Cutting a 12-site piece of the triangular lattice into fragments: lower bounds in the extended Hubbard model

The sites, with one orbital each, lie on a triangular grid:

   1
 2   3   4       5
   6   7   8   9  10
        11  12

The 20 nearest-neighbour bonds are 1–2–3–4, 6–7–8–9–10, 11–12, 1–3, 2–6, 3–6, 3–7, 4–7, 4–8, 5–9, 5–10, 7–11, 8–11, 8–12 and 9–12. The Hamiltonian is H = −t Σ hᵢⱼ + U Σ nᵢ↑nᵢ↓ + V Σ (nᵢ − 1)(nⱼ − 1), where hᵢⱼ = Σσ (c†ᵢσ cⱼσ + h.c.) hops along a bond. Here t = −1, U = 4 and V = 1 on the bonds, so energies are in units of |t|.

We bound E₀, the lowest energy of this finite lattice model with 12 electrons, using interacting pieces of at most six sites.

Bounds are rounded outwards (lower ones down, upper ones up). Gaps and percentages come from the printed numbers.

From above, the best determinant found, which breaks spin symmetry with |n↑ − n↓| up to 0.71, gives −8.426 and a Lanczos vector of spin 0 over 853,776 determinants gives E₀ ≤ −9.797, with a hopping energy of −16.0. For a lower bound, put xᵢ = nᵢ − 1 and qᵢ = xᵢ²/2. Since Σxᵢ = 0, the on-site terms equal 4Σqᵢ, and any multiple μΣxᵢ can be subtracted. If H is cut into pieces, E₀ is at least the sum of their lowest eigenvalues, each taken over all electron numbers N and spins S (Anderson's bound).

Start with the bonds. Each term is shared equally among those of the 20 pieces that contain it. Here μ = 0. Like pieces share a row.

piece | how many | N, S | energy ≥
h₁₂ + 2q₁ + (4/3)q₂ + x₁x₂ | 1 | 2, 0 | −1.695
h₁₃ + 2q₁ + 0.8q₃ + x₁x₃ | 1 | 2, 0 | −1.810
h₂₃ + (4/3)q₂ + 0.8q₃ + x₂x₃ | 9 | 2, 0 | −1.967
h₂₆ + (4/3)(q₂ + q₆) + x₂x₆ | 2 | 2, 0 | −1.841
h₃₇ + 0.8(q₃ + q₇) + x₃x₇ | 2 | 2, 0 | −2.103
h₅₉ + 2q₅ + q₉ + x₅x₉ | 2 | 2, 0 | −1.766
h₅,₁₀ + 2(q₅ + q₁₀) + x₅x₁₀ | 1 | 2, 0 | −1.562
h₈₉ + 0.8q₈ + q₉ + x₈x₉ | 1 | 2, 0 | −2.051
h₉,₁₂ + q₉ + (4/3)q₁₂ + x₉x₁₂ | 1 | 2, 0 | −1.919

So E₀ ≥ −1.695 − 1.810 − 9×1.967 − 2×1.841 − 2×2.103 − 2×1.766 − 1.562 − 2.051 − 1.919 = −38.160. The pieces' ground states disagree: ⟨q₃⟩ is 0.225 in {1, 3} but 0.262 in {3, 7} (the symmetry-averaged trial state has 0.209). Moving a little of a term to the piece where it contributes the higher energy raises the sum.

The next table tunes the shares, then adds a free-electron piece that spans the whole graph (its minimum is −Σ|one-electron levels|), and then lets overlapping pieces trade terms Sᵢ·Sⱼ, xᵢxⱼ and longer hops that cancel in the sum. Each entry has its own tuned μ. A piece that lies inside a larger one is dropped.

pieces | how many | sites in each | equal | tuned | free piece | trades | gap/hopping energy | seconds
bonds | 20 | 2 | −38.16 | −38.05 | −16.70 | −16.70 | 43% | 3.1
stars (a site and its neighbours) | 4 | 5–6 | −12.67 | −11.12 | −11.11 | −10.77 | 6.1% | 17
connected triples | 36 | 3 | −22.35 | −16.16 | −13.95 | −13.82 | 25% | 9.7
triangles | 9 | 3 | −18.14 | −16.68 | −13.98 | −13.98 | 26% | 0.8
connected sets of four | 62 | 4 | −21.97 | −12.37 | −12.22 | −11.96 | 14% | 120
fused triangles (joined in pairs where they share a bond) | 8 | 3–4 | −14.61 | −12.69 | −12.34 | −12.18 | 15% | 2.2

For the stars, the three steps remove 54%, 0.3% and 12% of the equal shares' gap.

Here is a whole certificate on the stars, with the shares from the column “tuned” rounded. Here μ = −0.55. A piece's slack is its mean in the trial state less its bound.

piece | copies | N, S | energy ≥ | slack
h₁₂ + h₁₃ + h₂₃ + h₂₆ + h₃₆ + 0.3h₃₄ + 0.35h₃₇ + 0.05h₄₇ + 0.55h₆₇ + 4(q₁ + q₂) + 3.35q₃ + 0.05q₄ + 3.45q₆ + 0.1q₇ + 0.55(x₁ + x₂) + 0.5x₃ − 0.1x₄ + 0.6x₆ + 0.15x₇ + x₁x₂ + x₁x₃ + x₂x₃ + x₂x₆ + 0.45x₃x₄ + 0.85x₃x₆ + 0.15x₃x₇ − 0.25x₄x₇ + 0.1x₆x₇ | 1 | 7, 1/2 | −3.312 | 0.247
0.7h₃₄ + 0.65(h₃₇ + h₇₈) + 0.9h₄₇ + 0.75h₄₈ + 0.45h₆₇ + 0.5h₇,₁₁ + 0.05h₈,₁₁ + 0.65q₃ + 3.85q₄ + 0.55q₆ + 3.7q₇ + 0.6q₈ + 0.5q₁₁ + 0.05x₃ + 0.75x₄ − 0.05(x₆ + x₁₁) + 0.3x₇ + 0.1x₈ + 0.55x₃x₄ + 0.15x₃x₆ + 0.85x₃x₇ + 1.45x₄x₇ + 0.45x₄x₈ + 0.9x₆x₇ + 0.7x₇x₈ + 0.8x₇x₁₁ + 0.05x₈x₁₁ | 1 | 5, 1/2 | −2.822 | 0.593
0.05h₄₇ + 0.25h₄₈ + 0.35h₇₈ + 0.5h₇,₁₁ + 0.75h₈₉ + 0.95(h₈,₁₁ + h₈,₁₂) + 0.8h₉,₁₂ + h₁₁,₁₂ + 0.1q₄ + 0.2q₇ + 3.3q₈ + 1.7q₉ + 3.5q₁₁ + 3.8q₁₂ − 0.1x₄ + 0.1x₇ + 0.45x₈ + 0.15x₉ + 0.6x₁₁ + 0.5x₁₂ − 0.2x₄x₇ + 0.55x₄x₈ + 0.3x₇x₈ + 0.2x₇x₁₁ + 0.8x₈x₉ + 0.95x₈x₁₁ + x₈x₁₂ + x₁₁x₁₂ + 0.65x₉x₁₂ | 1 | 7, 1/2 | −3.042 | 0.356
h₅₉ + h₅,₁₀ + h₉,₁₀ + 0.25h₈₉ + 0.05h₈,₁₂ + 0.2h₉,₁₂ + 4(q₅ + q₁₀) + 0.1q₈ + 2.3q₉ + 0.2q₁₂ + 0.55(x₅ + x₁₀) + 0.4x₉ + 0.05x₁₂ + x₅x₉ + x₅x₁₀ + x₉x₁₀ + 0.2x₈x₉ + 0.35x₉x₁₂ | 1 | 4, 0 | −2.009 | 0.191

So E₀ ≥ −3.312 − 2.822 − 3.042 − 2.009 = −11.185. The slacks add up to 1.387, which is this certificate's gap up to rounding, and 43% of that lies in the piece on {3, 4, 6, 7, 8, 11}. The best entry in the table of all the cuts gives −10.77 ≤ E₀ ≤ −9.797.